Classical Heisenberg spins on the two-layer bcc(110) film, with J₁, J₁′, J₂, J₂′ and J₃′

The infinite two-layer bcc(110) film consists of the integer points (x, y, z) with z = 0 or 1 and x + y + z even, with metric R² = x² + 2y² + 2z². Each site has a classical unit vector S in three dimensions, and H = Σ J Sᵢ·Sⱼ, counting each pair once, with couplings labelled by symmetry class.

class | R² | example | pairs per site
1 | 3 | (0,0,0) to (1,1,0), Δz = 0 | 2
1′ | 3 | (0,0,0) to (1,0,1), Δz = ±1 | 1
2 | 4 | (0,0,0) to (0,1,1), Δz = ±1 | 1
2′ | 4 | (0,0,0) to (2,0,0), Δz = 0 | 1
3′ | 8 | (0,0,0) to (0,2,0), Δz = 0 | 1

Bound the ground-state energy per site, E₀, for (J₁, J₁′, J₂, J₂′, J₃′) = (−20, −7, 14, 8, 21), (20, 13, 7, 17, −4), (3, 3, 2, 1, 2) and (−4, 2, 1, 1, −1).

Decimal bounds are rounded outwards (lower ones down, upper ones up). The field that saturates the spins is rounded up, and gaps come from the printed bounds.

The Luttinger–Tisza method relaxes |S| = 1 on every site to ⟨|S|²⟩ = 1 on average. The energy is then a quadratic form in Fourier modes, so E₀ ≥ min λ(k), where λ is the lowest eigenvalue of Λ = ½ Σ J e^(ik·r), summed over the separations r from one sublattice to another. Here k·r = ux + vy, and the sublattices are those of (0,0,0) and (1,0,1). The nonzero upper entries are
Λ₁₁ = Λ₂₂ = 2J₁ cos u cos v + J₂′ cos 2u + J₃′ cos 2v
Λ₁₂ = J₁′ cos u + J₂ cos v

Symmetric points of the zone, with some exact eigenvalues, are:
k₁ = (0°, 0°): 2J₁ − J₁′ − J₂ + J₂′ + J₃′, 2J₁ + J₁′ + J₂ + J₂′ + J₃′
k₂ = (90°, 90°): −J₂′ − J₃′ (×2)
k₃ = (0°, 180°): J₁′ + J₂′ + J₃′ − 2J₁ − J₂, J₂ + J₂′ + J₃′ − 2J₁ − J₁′

For (−20, −7, 14, 8, 21), in terms of each class's mean C = ⟨Sᵢ·Sⱼ⟩, the energy per site is E = −40C₁ − 7C₁′ + 14C₂ + 8C₂′ + 21C₃′ ≥ −90. A squared sum of the spins a, b, c, … of a cluster is never negative, and averaging it over the cluster's symmetry images constrains these means. Brackets give the classes of its pairs. Elaborate squares can do better than simple ones, but are listed only where they match the best bound from λ.
On the triangle a (0,0,0), b (1,1,0), c (0,2,0) [ab, bc in class 1; ac in 3′], L₁ = ⟨|a − b + c|²⟩ = 3 − 4C₁ + 2C₃′ ≥ 0.
On the 5-site cluster a (1,−1,0), b (0,0,0), c (2,0,0), d (1,1,0), e (1,0,1) [ab, ac, bd, cd in 1; be, ce in 1′; ae, de in 2; bc in 2′; ad in 3′], L₂ = ⟨|a − b − c + d + e|²⟩ = 5 − 8C₁ − 4C₁′ + 4C₂ + 2C₂′ + 2C₃′ ≥ 0.
On (0,0,0), (0,2,0), (0,1,1) [ac, bc in 2; ab in 3′], L₃ = ⟨|a + b + c|²⟩ = 3 + 4C₂ + 2C₃′ ≥ 0.
On the rhombus a (1,−1,0), b (0,0,0), c (2,0,0), d (1,1,0) [ab, ac, bd, cd in 1; bc in 2′; ad in 3′], ⟨|b + c − a − d|²⟩ = 4 − 8C₁ + 2C₂′ + 2C₃′, so L₄ = 2 − 4C₁ + C₂′ + C₃′ ≥ 0. So E + 69/2 = 2L₁ + (7/4)L₂ + (7/4)L₃ + (9/2)L₄ + (11/2)(1 + C₃′) ≥ 0.
In floating point, λ = −18, −29, 48 at the symmetric points. The least found is −30.1710, at k = (91.5°, 81.1°). A grid of N steps along each reciprocal period misses at most B(2π/N)²/8, where B sums bounds on Λ's second derivatives in those phases. With B = 217/2, the grids N = 8, 64, 8192 (refined only where needed, in interval arithmetic) have the least λ = −29.0427, −30.1669, −30.17095, and so prove E₀ ≥ −37.5, −30.30, −30.1710, in 0.1 s.
Coplanar spins at azimuth k·r + φ on the site at r (one φ for each sublattice), with k = (91.5°, 81.1°), φ = (0°, 180°), all at polar angle 90° (as whenever none is given), have C = (−0.00405, 0.02618, −0.15471, −0.99863, −0.95213) and E ≤ −30.1709. So −30.1710 ≤ E₀ ≤ −30.1709. Relative to the size of the upper bound, the gaps were 198% (bonds), 14% (squares) and 0.00033% (Luttinger–Tisza, all from the grid and rounding). The lower bound used only ⟨|S|²⟩ = 1, so it holds for every mode. The uniform mode has eigenvalue −4, so at magnetization M, E ≥ −30.1710 + 26.171M², and a field h ≥ 52.35, which adds −hM, saturates the spins.

For (20, 13, 7, 17, −4), E = 40C₁ + 13C₁′ + 7C₂ + 17C₂′ − 4C₃′ ≥ −81.
On (0,0,0), (2,0,0), (1,1,0) [ac, bc in 1; ab in 2′], L₅ = ⟨|a + b + c|²⟩ = 3 + 4C₁ + 2C₂′ ≥ 0.
On the sites of L₅, ⟨|a + b + 2c|²⟩ = 6 + 8C₁ + 2C₂′, so L₆ = 3 + 4C₁ + C₂′ ≥ 0.
On the tetrahedron a (0,0,0), b (1,1,0), c (1,0,1), d (0,1,1) [ab, cd in 1; ac, bd in 1′; ad, bc in 2], ⟨|a + b + c + d|²⟩ = 4 + 4C₁ + 4C₁′ + 4C₂, so L₇ = 1 + C₁ + C₁′ + C₂ ≥ 0.
On the tetrahedron a (0,0,0), b (2,0,0), c (1,1,0), d (1,0,1) [ac, bc in 1; ad, bd in 1′; cd in 2; ab in 2′], ⟨|a + b + c + d|²⟩ = 4 + 4C₁ + 4C₁′ + 2C₂ + 2C₂′, so L₈ = 2 + 2C₁ + 2C₁′ + C₂ + C₂′ ≥ 0. So E + 149/4 = (17/4)L₅ + (5/2)L₆ + L₇ + 6L₈ + 4(1 − C₃′) ≥ 0.
Here λ = 33, −13, −33 at the symmetric points. The least found is −34.6544, at k = (38.8°, 180°). With B = 92, the grids N = 8, 64, 8192 have the least λ = −34.4767, −34.6530, −34.6544, and so prove E₀ ≥ −41.6, −34.77, −34.6545.
Coplanar spins with k = (38.8°, 180°), φ = (0°, 180°) have C = (−0.77934, −0.77934, 1, 0.21474, 1) and E ≤ −34.6544. So −34.6545 ≤ E₀ ≤ −34.6544. The gaps were 134% (bonds), 7.5% (squares) and 0.00029% (Luttinger–Tisza, all from the grid and rounding).

For (3, 3, 2, 1, 2), E = 6C₁ + 3C₁′ + 2C₂ + C₂′ + 2C₃′ ≥ −14.
On the sites of L₃, L₉ = ⟨|a + b − c|²⟩ = 3 − 4C₂ + 2C₃′ ≥ 0.
On the sites of L₂, L₁₀ = ⟨|a + b + c + d + e|²⟩ = 5 + 8C₁ + 4C₁′ + 4C₂ + 2C₂′ + 2C₃′ ≥ 0. So E + 5 = (1/4)L₉ + (3/4)L₁₀ + (1/2)(1 − C₂′) ≥ 0.
Here λ = 4, −3, −4 at the symmetric points. The least found is −5, at k = (0°, 120°).
Coplanar spins with k = (0°, 120°), φ = (0°, 180°) have C = (−1/2, −1, 1/2, 1, −1/2) and E = −5. So E₀ = −5. The gaps were 180% (bonds) and 0 (squares).

For (−4, 2, 1, 1, −1), E = −8C₁ + 2C₁′ + C₂ + C₂′ − C₃′ ≥ −13. Better, E + 11 = L₄ + 4(1 − C₁) + 2(1 + C₁′) + (1 + C₂) + 2(1 − C₃′) ≥ 0.
Here λ = −11, 0, 7 at the symmetric points. The least found is −11, at k₁.
Collinear spins with k = (0°, 0°), φ = (0°, 180°) have C = (1, −1, −1, 1, 1) and E = −11. So E₀ = −11. The gaps were 18% (bonds) and 0 (squares).